Free energy of a spin-3/2 Heisenberg cluster of five sites

Quantum spins a, b, c, d, e of size 3/2 have H = ΣJ S·S′ = a·d + a·e + b·d + b·e + c·d + c·e + 2 d·e. With ħ and Boltzmann's constant 1, bound F = −T ln Z at T = 5.

Bounds are rounded outwards (lower ones down, upper ones up), and the gaps between them come from the printed numbers.

There are 4⁵ = 1024 states. With X = S(S + 1) = 15/4, the means mₙ of Hⁿ over them are m₁ = 0, m₂ = ΣJ²XX′/3 = (6×(15/4)² + 4×(15/4)²)/3 = 375/8 and, with three triangles, ade, bde and cde, m₃ = (2/3)ΣΠ(JX) − ΣJ³XX′/6 = (2/3)(3×3375/32) − (1575/8)/6 = 1425/8. Exact integer traces give the next ones as 184245/32, 1703775/32, 142950075/128, 1899369255/128.

Adding angular momenta, d·(a + b + c) ≥ −33/4, e·(a + b + c) ≥ −33/4 and 2 d·e ≥ −15/2, so H ≥ −24. Parallel spins give the ceiling 18.

Z/1024 is the mean over the spectrum of φ(x) = exp(−(1/5)x), whose derivatives alternate in sign. A Gauss, Radau or Lobatto rule replaces the spectrum by a few weighted nodes with the same first K moments. It fixes none, one or both of those two ends as nodes, and the others are the roots of an orthogonal polynomial. By Hermite's remainder it overestimates Z if it has a node at −24, and otherwise underestimates it.
K = 2: Radau gives (125/1661) φ(−24) + 0.9247 φ(125/64) ≈ 9.144 + 0.626, so F ≥ −46.054.
   Radau gives (864/989) φ(−125/48) + (125/989) φ(18) ≈ 1.471 + 0.003, so F ≤ −36.597.
K = 3: Lobatto gives 0.026521 φ(−24) + 0.8798 φ(−1.193) + 0.09366 φ(18) ≈ 3.2226 + 1.1169 + 0.0026, so F ≥ −42.000.
   Gauss, from the roots of 40x² − 152x − 1875, gives 0.63370 φ(−5.2053) + 0.3663 φ(9.005) ≈ 1.7948 + 0.0605, so F ≤ −37.747.
K = 4: Radau, from the roots of 18380x² − 113588x − 776125, gives 0.006815 φ(−24) + 0.69848 φ(−4.1055) + 0.29470 φ(10.285) ≈ 0.8281 + 1.5876 + 0.0377, so F ≥ −39.145.
   Radau, from the roots of 55660x² + 83764x − 1840125, gives 0.48364 φ(−6.5513) + 0.4729 φ(5.046) + 0.04344 φ(18) ≈ 1.7929 + 0.1724 + 0.0012, so F ≤ −38.038.
K = 5: Lobatto, from the roots of x² − 0.40174x − 35.334, gives 0.002096 φ(−24) + 0.54835 φ(−5.7468) + 0.4126 φ(6.149) + 0.03691 φ(18) ≈ 0.2547 + 1.7307 + 0.1206 + 0.0010, so F ≥ −38.384.
   Gauss, from the roots of x³ − 7.981322x² − 92.50098x + 195.9995, gives 0.360163 φ(−7.59520) + 0.510289 φ(1.88476) + 0.129548 φ(13.6918) ≈ 1.6452 + 0.3500 + 0.0084, so F ≤ −38.132.
K = 6: Radau, from the roots of x³ − 10.591x² − 76.372x + 306.21, gives 0.00068212 φ(−24) + 0.42555 φ(−6.902) + 0.46902 φ(3.078) + 0.10475 φ(14.42) ≈ 0.0829 + 1.6922 + 0.2534 + 0.0059, so F ≥ −38.209.
   Radau, from the roots of x³ − 0.071939x² − 80.598x − 65.486, gives 0.25495 φ(−8.5020) + 0.494470 φ(−0.81994) + 0.225126 φ(9.3939) + 0.0254558 φ(18) ≈ 1.396 + 0.583 + 0.034 + 0.001, so F ≤ −38.157.

Twenty traces took 0.4 s. Gaps are relative to −T ln 1024 − F, which is 3.51 at the last row's midpoint.
K | F ≥ | F ≤ | gap
6 | −38.209 | −38.157 | 1.5%
7 | −38.1712 | −38.1626 | 0.25%
8 | −38.1655 | −38.1639 | 0.046%
9 | −38.16434 | −38.16413 | 0.0060%
10 | −38.164200 | −38.164167 | 0.00094%
11 | −38.1641745 | −38.1641713 | 9.1×10⁻⁵%
For the lower bound at K = 6, the bond-by-bond floor −30 gives −38.240, and the floor −12.51 from a certified diagonalization gives −38.174.

The susceptibility has χT = tr M²e^(−H/T)/Z, with M = ΣSᶻ. The same rules bound that trace, on the spectrum weighted by M², and it is divided by the opposite bound on Z. The mean of M² over all states is ΣX/3 = 25/4, that of M²H is (2/9)ΣJXX′ = 25, and higher powers of H give 14125/32, 148835/32, 9939475/128, 141589265/128. With K = 12:
T | F ≥ | F ≤ | χT ≥ | χT ≤
20 | −139.725 | −139.724 | 5.181 | 5.182
10 | −71.349 | −71.348 | 4.434 | 4.435
5 | −38.165 | −38.164 | 3.587 | 3.588
5/2 | −22.749 | −22.747 | 2.999 | 3.002
5/4 | −16.65 | −16.20 | 1.95 | 4.79